Example 1. Bounds on the energy as the angle out of plane at N3 changes: diaminocarbene with the three bonds at N3 in one plane, in the valence orbitals of 6-31G

Diaminocarbene (CH₄N₂, SMILES N[C]N, with its heavy atoms numbered from the left), with the three bonds at N3 in one plane. Its nuclei are fixed at these points, in Å:
N1 −0.097 0.134 −1.106
C −0.025 −0.597 0.003
N3 0.109 0.137 1.105
H4 −0.055 1.157 −1.117
H5 −0.199 −0.321 −1.995
H6 0.152 1.16 1.105
H7 0.173 −0.316 1.998
We keep 18 electrons in 16 localized RHF/6-31G valence orbitals, freeze 6 core electrons and leave out everything beyond the span of the intrinsic atomic orbitals (built on a minimal ANO-RCC basis). They are 9 filled and 7 empty valence. We vary the angle out of plane at N3, and find the orbitals anew at each point.

At each point H is the Hamiltonian in those orbitals, defined by its integrals rounded to doubles, and E₀ is its lowest singlet energy, in this finite basis and not the continuum. Energies are in millihartree, measured from −148.98679 hartree. Hartree–Fock means the solution that our iterations reach, which need not be the lowest. Bounds are proved, rounding errors included, and other numbers are only computed. The bounds are rounded outwards, and the windows between them come from the printed numbers. A solve can stop short of its optimum, usually by under 0.1 millihartree, so two solves of the same program can differ slightly.

A lower bound L comes from a semidefinite program that writes H − L as a sum of squares, plus terms that vanish at this electron number and spin. The P, Q and G conditions supply the squares O†O in which O is a sum of terms a_p a_q (P), of terms a†_p a†_q (Q), or of terms a†_p a_q and a constant (G). The T2′ condition supplies (C + u)†(C + u) + (C + v)(C + v)†, whose three-body parts cancel. Here C is a sum of cubic terms a†_p a_q a_r, and u and v are sums of single annihilators. The T1 condition supplies C†C + CC† with C a sum of terms a_p a_q a_r. For a singlet, T1 and T2′ each split by the spin of C, into a doublet and a quartet part. The quartet part of T2′ has no u or v, so it is plain T2. The dual program minimizes the energy over one- and two-electron density matrices that give the vanishing terms a zero mean and no allowed square a negative one. No real state need have these relaxed density matrices. A square's mean is a quadratic form in its coefficients, so each condition says that this form's matrix has no negative eigenvalue. To write it, we normal-order the terms with respect to Hartree–Fock, and count distinct products of spin-orbital operators as orthonormal.

In the tables of lower bounds, each row adds its own conditions to P, Q and G. T2′ there means its doublet part. Some rows restrict the index triples pqr of C, but not u and v. Occupied means filled in Hartree–Fock. Before the bound comes the lowest eigenvalue of the added matrix at the relaxed density matrices of P, Q and G, in thousandths. A negative eigenvalue is a violation, and any above −0.05 is shown as 0.

Upper bounds come from selected-CI trial states of up to about a million determinants. For each state we try two or more choices of orbitals and starting point, suggested by a rough solve with the whole T2′ doublet, and keep the most promising. The number in brackets after each upper bound is the state's second-order perturbation correction, which estimates how far the bound is from the truth, unless the search has missed a lower state. Where a second-order correction has too many terms to sum, we estimate it from a random sample of them. After the rough solve, each solve starts near the trial state's density matrices or from an earlier solution, so a relaxed value that hardly affects the lower bound can stay too close to the trial state's.

To gauge the correlation, we look at some of the strongest pair excitations, which move both electrons of a filled orbital i to an empty one a. Each couples to Hartree–Fock by K = (ia|ia) and lies Δ above it, so mixing in that one alone changes the energy by Δ/2 − √(Δ²/4 + K²). We also test some standard approximations, for the same H, against the bounds, and round them towards the bounds. The Hartree–Fock and coupled-cluster equations have several solutions, and we give the ones that our iterations reach. Our Hartree–Fock solution need not be the lowest, and the approximations' errors depend on it. We seek an unrestricted Hartree–Fock solution from ten random starts, go on with the most promising, and give it wherever it converges to more than 0.1 below the restricted one. We discard a search that doesn't converge, even if it has already gone far lower.

At 0°.
Hartree–Fock gives 0.0.
Pair excitations: σ(N1–H4) → σ*(N1–H4) has K = 171 and Δ = 1886, which give −15.4; σ(N1–H5) → σ*(N1–H5) has K = 170 and Δ = 1926, which give −14.9.
Approximations: MP2 −141.1, CCSD −173.8, CCSD(T) −176.8.
The trial state has the natural occupations …, 1.97, 1.97, 0.05, 0.03, …, and gives E₀ ≤ −177.3 (−0.04).
conditions | T2′ triples | lowest eigenvalue | E₀ ≥ | window
P, Q and G alone | 0 | – | −234.7 | 57.4
T2 quartet | – | −9.8 | −205.6 | 28.3
T2′ with p empty and q and r occupied, or the reverse | 1008 | −17.4 | −205.6 | 28.3
T2′ with q and r occupied | 1296 | −18.3 | −209.1 | 31.8
T2′ with at least two indices occupied | 2430 | −23.8 | −192.5 | 15.2
T2′ in full | 4096 | −31.5 | −179.0 | 1.7
Too high: MP2 by at least 36.2, CCSD by at least 3.5 and CCSD(T) by at least 0.5.

At 8°, where the nuclei that differ from the full geometry above are at H6 0.367 1.127 1.064; H7 0.376 −0.333 1.95.
Hartree–Fock gives 2.8.
Pair excitations: σ(N3–H6) → σ*(N3–H6) has K = 171 and Δ = 1876, which give −15.5; σ(N1–H4) → σ*(N1–H4) has K = 171 and Δ = 1886, which give −15.4.
Approximations: MP2 −138.5, CCSD −171.2, CCSD(T) −174.3.
The trial state has the natural occupations …, 1.97, 1.97, 0.05, 0.03, …, and gives E₀ ≤ −174.8 (−0.05).
conditions | T2′ triples | lowest eigenvalue | E₀ ≥ | window
P, Q and G alone | 0 | – | −232.5 | 57.7
T2 quartet | – | −9.8 | −203.3 | 28.5
T2′ with p empty and q and r occupied, or the reverse | 1008 | −17.6 | −203.3 | 28.5
T2′ with q and r occupied | 1296 | −18.5 | −206.6 | 31.8
T2′ with at least two indices occupied | 2430 | −23.9 | −190.0 | 15.2
T2′ in full | 4096 | −31.6 | −176.5 | 1.7
Too high: MP2 by at least 36.3, CCSD by at least 3.6 and CCSD(T) by at least 0.5.

At 16°, where the nuclei that differ from the full geometry above are at H6 0.561 1.047 0.985; H7 0.557 −0.368 1.847.
Hartree–Fock gives 12.5.
Pair excitations: σ(N3–H6) → σ*(N3–H6) has K = 172 and Δ = 1853, which give −15.8; σ(N3–H7) → σ*(N3–H7) has K = 171 and Δ = 1892, which give −15.3.
Approximations: MP2 −129.4, CCSD −162.4, CCSD(T) −165.5.
The trial state has the natural occupations …, 1.97, 1.97, 0.05, 0.03, …, and gives E₀ ≤ −166.0 (−0.06).
conditions | T2′ triples | lowest eigenvalue | E₀ ≥ | window
P, Q and G alone | 0 | – | −224.4 | 58.4
T2 quartet | – | −9.8 | −194.9 | 28.9
T2′ with p empty and q and r occupied, or the reverse | 1008 | −18.0 | −194.8 | 28.8
T2′ with q and r occupied | 1296 | −18.9 | −198.1 | 32.1
T2′ with at least two indices occupied | 2430 | −24.3 | −181.4 | 15.4
T2′ in full | 4096 | −32.0 | −167.7 | 1.7
Too high: MP2 by at least 36.6, CCSD by at least 3.6 and CCSD(T) by at least 0.5.

At 24°, where the nuclei that differ from the full geometry above are at H6 0.715 0.929 0.874; H7 0.701 −0.413 1.699.
Hartree–Fock gives 32.9.
Pair excitations: σ(N3–H6) → σ*(N3–H6) has K = 173 and Δ = 1814, which give −16.4; σ(N3–H7) → σ*(N3–H7) has K = 172 and Δ = 1853, which give −15.8.
Approximations: MP2 −110.6, CCSD −144.0, CCSD(T) −147.0.
The trial state has the natural occupations …, 1.97, 1.97, 0.05, 0.03, …, and gives E₀ ≤ −147.6 (−0.07).
conditions | T2′ triples | lowest eigenvalue | E₀ ≥ | window
P, Q and G alone | 0 | – | −206.6 | 59.0
T2 quartet | – | −10.0 | −176.9 | 29.3
T2′ with p empty and q and r occupied, or the reverse | 1008 | −18.5 | −176.8 | 29.2
T2′ with q and r occupied | 1296 | −19.4 | −180.2 | 32.6
T2′ with at least two indices occupied | 2430 | −24.7 | −163.2 | 15.6
T2′ in full | 4096 | −32.4 | −149.3 | 1.7
Too high: MP2 by at least 37.0, CCSD by at least 3.6 and CCSD(T) by at least 0.6.

At 32°, where the nuclei that differ from the full geometry above are at H6 0.822 0.775 0.741; H7 0.799 −0.466 1.514.
Hartree–Fock gives 70.4.
Pair excitations: σ(N3–H6) → σ*(N3–H6) has K = 175 and Δ = 1770, which give −17.1; σ(N3–H7) → σ*(N3–H7) has K = 173 and Δ = 1802, which give −16.5.
Approximations: MP2 −76.1, CCSD −109.7, CCSD(T) −112.8.
The trial state has the natural occupations …, 1.97, 1.97, 0.05, 0.03, …, and gives E₀ ≤ −113.3 (−0.08).
conditions | T2′ triples | lowest eigenvalue | E₀ ≥ | window
P, Q and G alone | 0 | – | −173.3 | 60.0
T2 quartet | – | −10.3 | −143.3 | 30.0
T2′ with p empty and q and r occupied, or the reverse | 1008 | −19.1 | −143.3 | 30.0
T2′ with q and r occupied | 1296 | −20.1 | −146.7 | 33.4
T2′ with at least two indices occupied | 2430 | −25.2 | −129.5 | 16.2
T2′ in full | 4096 | −32.8 | −115.1 | 1.8
Too high: MP2 by at least 37.2, CCSD by at least 3.6 and CCSD(T) by at least 0.5.

At 40°, where the nuclei that differ from the full geometry above are at H6 0.869 0.598 0.599; H7 0.842 −0.519 1.304.
Hartree–Fock gives 131.7.
Pair excitations: σ(N3–H6) → σ*(N3–H6) has K = 176 and Δ = 1740, which give −17.6; σ(N3–H7) → σ*(N3–H7) has K = 173 and Δ = 1744, which give −17.0.
Approximations: MP2 −19.6, CCSD −52.9, CCSD(T) −56.1.
The trial state has the natural occupations …, 1.97, 1.96, 0.05, 0.03, …, and gives E₀ ≤ −56.7 (−0.10).
conditions | T2′ triples | lowest eigenvalue | E₀ ≥ | window
P, Q and G alone | 0 | – | −118.7 | 62.0
T2 quartet | – | −10.5 | −87.9 | 31.2
T2′ with p empty and q and r occupied, or the reverse | 1008 | −19.8 | −88.1 | 31.4
T2′ with q and r occupied | 1296 | −20.7 | −91.5 | 34.8
T2′ with at least two indices occupied | 2430 | −25.7 | −73.9 | 17.2
T2′ in full | 4096 | −33.3 | −58.6 | 1.9
Too high: MP2 by at least 37.1, CCSD by at least 3.8 and CCSD(T) by at least 0.6.

The best bounds put the energy relative to 0° in these intervals.
point | at least | at most
8° | 0.8 | 4.2
16° | 9.6 | 13.0
24° | 28.0 | 31.4
32° | 62.2 | 65.7
40° | 118.7 | 122.3
They prove that 0° is the lowest of these points.

Example 2. Bounds on the energy as C–S3 changes: carbon disulfide, in 3-21G

The definitions and methods carry over from above, with every symbol now referring to this example.

Carbon disulfide (CS₂, SMILES S=C=S, with its heavy atoms numbered from the left). Its nuclei are fixed at these points, in Å:
S1 0 0 1.55
C 0 0 0
S3 0 0 −1.55
We keep 16 electrons in 24 localized RHF/3-21G orbitals, and freeze 22 core electrons. They are 8 filled, 4 empty valence and 12 outer. We vary C–S3, and find the orbitals anew at each point.

Energies are in millihartree, measured from −828.75528 hartree.

Occupied means filled in Hartree–Fock, and outer orbitals are the empty ones beyond the valence shells. The charge is the net charge of S3, from intrinsic atomic orbitals (built on a minimal ANO-RCC basis), with each outer orbital counted on its own atom.

Our Hartree–Fock solution need not be the lowest, and the approximations' errors depend on it. A leading U means that the method starts from unrestricted Hartree–Fock. Such a method mixes spins, so it may describe a lower state of another spin.

At 1.55 Å.
Hartree–Fock gives 0.0.
Pair excitations: πy(C–S3) → πy*(S1–C–S3) has K = 84 and Δ = 738, which give −9.4; σ(C–S3) → σ*(C–S3) has K = 123 and Δ = 2117, which give −7.1.
Approximations: MP2 −222.8, CCSD −223.9, CCSD(T) −237.4.
The trial state has the natural occupations …, 1.94, 1.94, 0.10, 0.10, … and the charge 0.12, and gives E₀ ≤ −237.4 (−1.3).
conditions | T2′ triples | lowest eigenvalue | E₀ ≥ | window | relaxed charge
P, Q and G alone | 0 | – | −314.7 | 77.3 | 0.13
T1 | – | −14.2 | −292.7 | 55.3 | 0.13
T2 quartet | – | −15.0 | −288.2 | 50.8 | 0.13
T2′ with no outer index | 1728 | −28.1 | −295.9 | 58.5 | 0.13
T2′ in full | 13824 | −36.8 | −241.6 | 4.2 | 0.12
Too high: MP2 by at least 14.6 and CCSD by at least 13.5. Between the bounds or within 0.1 of them: CCSD(T).

At 1.80 Å, where the nuclei that differ from the full geometry above are at S3 0 0 −1.8.
Hartree–Fock gives 24.9.
Pair excitations: πy(S1–C) → πy*(S1–C–S3) has K = 95 and Δ = 690, which give −12.8; σ(C–S3) → σ*(C–S3) has K = 121 and Δ = 1510, which give −9.6.
Approximations: MP2 −206.2, CCSD −208.6, CCSD(T) −224.5.
The trial state has the natural occupations …, 1.93, 1.93, 0.11, 0.11, … and the charge −0.04, and gives E₀ ≤ −225.0 (−1.5).
conditions | T2′ triples | lowest eigenvalue | E₀ ≥ | window | relaxed charge
P, Q and G alone | 0 | – | −305.7 | 80.7 | −0.02
T1 | – | −15.9 | −284.1 | 59.1 | −0.01
T2 quartet | – | −17.3 | −279.5 | 54.5 | −0.02
T2′ with no outer index | 1728 | −33.3 | −285.1 | 60.1 | −0.02
T2′ in full | 13824 | −44.8 | −230.3 | 5.3 | −0.04
Too high: MP2 by at least 18.8, CCSD by at least 16.4 and CCSD(T) by at least 0.5.

At 2.20 Å, where the nuclei that differ from the full geometry above are at S3 0 0 −2.2.
Hartree–Fock gives 93.6.
Pair excitations: πy(S1–C) → πy*(S1–C) has K = 107 and Δ = 668, which give −16.7; σ(S1–C) → σ*(S1–C) has K = 126 and Δ = 2085, which give −7.6.
Approximations: MP2 −118.6, CCSD −135.9, CCSD(T) −150.3.
The trial state has the natural occupations …, 1.93, 1.90, 0.12, 0.12, … and the charge −0.18, and gives E₀ ≤ −151.8 (−1.4).
conditions | T2′ triples | lowest eigenvalue | E₀ ≥ | window | relaxed charge
P, Q and G alone | 0 | – | −238.2 | 86.4 | −0.11
T1 | – | −23.2 | −216.3 | 64.5 | −0.12
T2 quartet | – | −23.4 | −212.3 | 60.5 | −0.12
T2′ with no outer index | 1728 | −51.9 | −214.8 | 63.0 | −0.13
T2′ in full | 13824 | −66.5 | −159.3 | 7.5 | −0.16
Too high: MP2 by at least 33.2, CCSD by at least 15.9 and CCSD(T) by at least 1.5.

At 2.65 Å, where the nuclei that differ from the full geometry above are at S3 0 0 −2.65.
Hartree–Fock gives 131.2, and unrestricted 108.7 with ⟨S²⟩ = 0.91.
Pair excitations: πx(S1–C) → πx*(S1–C) has K = 108 and Δ = 679, which give −16.8; s(S3) → pz(S3) has K = 99 and Δ = 1028, which give −9.4.
Approximations: MP2 −63.4, CCSD −81.0, CCSD(T) −92.9, UMP2 −72.7, UCCSD −92.7, UCCSD(T) −106.2.
The trial state has the natural occupations …, 1.92, 1.91, 0.13, 0.10, … and the charge −0.18, and gives E₀ ≤ −94.2 (−0.87).
conditions | T2′ triples | lowest eigenvalue | E₀ ≥ | window | relaxed charge
P, Q and G alone | 0 | – | −181.1 | 86.9 | −0.12
T1 | – | −33.0 | −157.7 | 63.5 | −0.14
T2 quartet | – | −32.3 | −157.2 | 63.0 | −0.13
T2′ with no outer index | 1728 | −78.8 | −156.0 | 61.8 | −0.14
T2′ in full | 13824 | −96.2 | −101.9 | 7.7 | −0.15
Too low: UCCSD(T) by at least 4.3. Too high: MP2 by at least 30.8, CCSD by at least 13.2, CCSD(T) by at least 1.3, UMP2 by at least 21.5 and UCCSD by at least 1.5.

At 3.20 Å, where the nuclei that differ from the full geometry above are at S3 0 0 −3.2.
Hartree–Fock gives 149.1, and unrestricted 106.7 with ⟨S²⟩ = 0.99.
Pair excitations: πy(S1–C) → πy*(S1–C) has K = 107 and Δ = 691, which give −16.2; px(S3) → pz(S3) has K = 26 and Δ = 27, which give −15.8.
Approximations: MP2 −37.8, CCSD −57.0, CCSD(T) −68.1, UMP2 −68.9, UCCSD −96.9, UCCSD(T) −112.0.
The trial state has the natural occupations …, 1.84, 1.84, 0.31, 0.09, … and the charge −0.05, and gives E₀ ≤ −69.7 (−0.42).
conditions | T2′ triples | lowest eigenvalue | E₀ ≥ | window | relaxed charge
P, Q and G alone | 0 | – | −146.6 | 76.9 | −0.10
T1 | – | −33.3 | −123.4 | 53.7 | −0.08
T2 quartet | – | −34.1 | −128.3 | 58.6 | −0.10
T2′ with no outer index | 1728 | −84.9 | −124.3 | 54.6 | −0.08
T2′ in full | 13824 | −101.7 | −76.2 | 6.5 | −0.07
Too low: UCCSD by at least 20.7 and UCCSD(T) by at least 35.8. Too high: MP2 by at least 31.9, CCSD by at least 12.7, CCSD(T) by at least 1.6 and UMP2 by at least 0.8.

At 3.90 Å, where the nuclei that differ from the full geometry above are at S3 0 0 −3.901.
Hartree–Fock gives 156.8, and unrestricted 107.1 with ⟨S²⟩ = 1.00.
Pair excitations: py(S3) → pz(S3) has K = 26 and Δ = 7, which give −22.7; πx(S1–C) → πx*(S1–C) has K = 106 and Δ = 698, which give −15.7.
Approximations: MP2 −26.8, CCSD −48.7, CCSD(T) −60.1, UMP2 −66.6, UCCSD −96.3, UCCSD(T) −111.1.
The trial state has the natural occupations …, 1.73, 1.73, 0.53, 0.08, … and the charge −0.01, and gives E₀ ≤ −62.1 (−0.25).
conditions | T2′ triples | lowest eigenvalue | E₀ ≥ | window | relaxed charge
P, Q and G alone | 0 | – | −132.1 | 70.0 | −0.08
T1 | – | −29.3 | −109.4 | 47.3 | −0.04
T2 quartet | – | −29.7 | −117.5 | 55.4 | −0.08
T2′ with no outer index | 1728 | −62.3 | −112.8 | 50.7 | −0.07
T2′ in full | 13824 | −74.7 | −68.5 | 6.4 | −0.05
Too low: UCCSD by at least 27.8 and UCCSD(T) by at least 42.6. Too high: MP2 by at least 35.3, CCSD by at least 13.4 and CCSD(T) by at least 2.0. Between the bounds or within 0.1 of them: UMP2.

The best bounds put the energy relative to 1.55 Å in these intervals.
point | at least | at most
1.80 Å | 7.1 | 16.6
2.20 Å | 78.1 | 89.8
2.65 Å | 135.5 | 147.4
3.20 Å | 161.2 | 171.9
3.90 Å | 168.9 | 179.5
They prove that 1.55 Å is the lowest of these points.